Weighted Anderson clusters for the spin-½ Heisenberg checkerboard ladder

Each cell n ∈ ℤ has spins aₙ, bₙ, cₙ and dₙ of length ½ (ħ = 1), and

H = Σₙ [−aₙ·cₙ − bₙ·dₙ − cₙ·aₙ₊₁ − dₙ·bₙ₊₁ − aₙ·bₙ − cₙ·dₙ + 2 (aₙ·dₙ + bₙ·cₙ)].

Bound the ground-state energy per cell, e, by sharing each coupling among its copies in a finite cluster, equally and then optimally.

Gaps come from the printed, rounded bounds.

If the translates of K add up to H, then e is at least K's lowest level. All bounds are verified and rounded outwards. On the consecutive sites a₁, b₁, c₁, d₁, a₂, b₂ (written a₁…b₂), equal shares give

K = −a₁·c₁ − b₁·d₁ − c₁·a₂ − d₁·b₂ − (1/2) (a₁·b₁ + a₂·b₂) − c₁·d₁ + 2 (a₁·d₁ + b₁·c₁).

The sectors of K begin at −2.824 for total spin 0 (5 multiplets), −3.268 for 1 (9), −1.622 for 2 (5) and −0.5 for 3 (1). So e ≥ −3.268.

The lowest multiplet has ⟨a₁·b₁⟩ = −0.03 and ⟨a₂·b₂⟩ = 0.24. To first order, moving part of a negative coupling to a copy with a lower mean raises the level. Optimizing and rounding gives

K = −a₁·c₁ − b₁·d₁ − c₁·a₂ − d₁·b₂ − a₁·b₁ − c₁·d₁ + 2 a₁·d₁ + 2 b₁·c₁.

The sectors of K begin at −3.145 for total spin 0, −3.1463 for 1, −1.366 for 2 and −0.5 for 3. So e ≥ −3.147. This cluster's −3.146 in the table below uses the shares before rounding.

Matrix-product states of bond dimension χ give e ≤ −2.158 (χ = 2), −3.031 (χ = 4), −3.0824 (χ = 8), −3.08330 (χ = 16) and −3.08335 (χ = 32 to 48). For 13 of the 31 clusters tried, picked by their results, the table has the lower bound with equal shares, that level's total spin, and the bound with optimized shares. A gap is the distance to −3.08335 as a fraction of |e| ≈ 3.08335.

cluster | spins | states | equal shares | total spin | gap | optimized | gap | time
a₁…b₂ | 6 | 64 | −3.268 | 1 | 6.0% | −3.146 | 2.0% | 0.03 s
a₁…c₂ | 7 | 128 | −3.172 | ½ | 2.9% | −3.146 | 2.0% | 0.05 s
a₁…d₂ | 8 | 256 | −3.146 | 0 | 2.0% | −3.146 | 2.0% | 0.09 s
a₁…a₃ | 9 | 512 | −3.133 | ½ | 1.6% | −3.108 | 0.80% | 0.2 s
a₁…b₃ | 10 | 1024 | −3.197 | 1 | 3.7% | −3.0908 | 0.24% | 0.1 s
c₁…a₄ | 11 | 2048 | −3.187 | 3/2 | 3.4% | −3.0859 | 0.083% | 0.7 s
a₁…d₃ | 12 | 4096 | −3.118 | 0 | 1.1% | −3.0908 | 0.24% | 5 s
b₁…a₄ | 12 | 4096 | −3.122 | 1 | 1.3% | −3.08434 | 0.032% | 1 s
c₁…b₄ | 12 | 4096 | −3.265 | 2 | 5.9% | −3.0859 | 0.083% | 0.9 s
d₁…c₄ | 12 | 4096 | −3.122 | 1 | 1.3% | −3.08434 | 0.032% | 1 s
a₁…a₄ | 13 | 8192 | −3.112 | ½ | 0.93% | −3.08433 | 0.032% | 4 s
a₁…b₄ | 14 | 16384 | −3.166 | 1 | 2.7% | −3.08429 | 0.030% | 8 s
c₁…d₄ | 14 | 16384 | −3.166 | 1 | 2.7% | −3.08429 | 0.030% | 7 s

So −3.08429 ≤ e ≤ −3.08335. The lower bound comes from the row a₁…b₄, by a separate certificate that is not printed. Optimized, a₁…a₃ already beats the −3.112 of 13 spins with equal shares. On c₁…a₄ optimizing gains 0.1011. With the rest kept equal, reweighting aₙ·cₙ, bₙ·dₙ, cₙ·aₙ₊₁, dₙ·bₙ₊₁, aₙ·bₙ and cₙ·dₙ alone recovers 89% of the unrounded gain; aₙ·dₙ and bₙ·cₙ alone, 7% (separate gains need not add up).

On c₁…d₄, the rounded shares below, listed from left to right, prove e ≥ −3.08432. This cluster's −3.08429 in the table above uses the shares before rounding. At the optimum, some state of the lowest level gives all copies of a term one mean. The means are uncertified.

term | copies' means at equal shares | new shares | common mean at the optimum | trial state
aₙ·cₙ | 0.01, 0.02, 0.02 | −0.48, −0.5, −0.02 | 0.00004 | 0.00002
bₙ·dₙ | 0.01, 0.02, 0.02 | −0.49, −0.49, −0.02 | 0.00004 | 0.00002
cₙ·aₙ₊₁ | 0.12, 0.08, 0.08 | −0.25, −0.49, −0.26 | 0.080 | 0.079
dₙ·bₙ₊₁ | 0.12, 0.08, 0.08 | −0.24, −0.51, −0.25 | 0.080 | 0.079
aₙ·bₙ | −0.003, −0.02, −0.02 | −0.48, −0.5, −0.02 | 0.0001 | 0.0001
cₙ·dₙ | 0.24, −0.01, −0.02, −0.02 | 0, −0.49, −0.49, −0.02 | 0.0001 | 0.0001
aₙ·dₙ | −0.72, −0.73, −0.74 | 0.99, 0.99, 0.02 | −0.731 | −0.731
bₙ·cₙ | −0.72, −0.73, −0.74 | 0.97, 1.01, 0.02 | −0.731 | −0.731

Periodic rings have the uncertified energies per cell −3.1460 for 2 cells (below [−3.08429, −3.08335]), −3.083413 for 3 (inside) and −3.084214 for 4 (inside).

With coupling J on aₙ·dₙ and bₙ·cₙ, the cluster a₁…b₂ has these rounded best shares. The upper bounds use χ ≤ 16.

J | equal-share bound | shares of aₙ·bₙ | e ≥ | e ≤
0.5 | −1.25 | −0.5, −0.5 | −1.25 | −1.249999
1 | −1.847 | −1, 0 | −1.737 | −1.650
3 | −4.731 | −1, 0 | −4.606 | −4.557
4 | −6.209 | −1, 0 | −6.083 | −6.044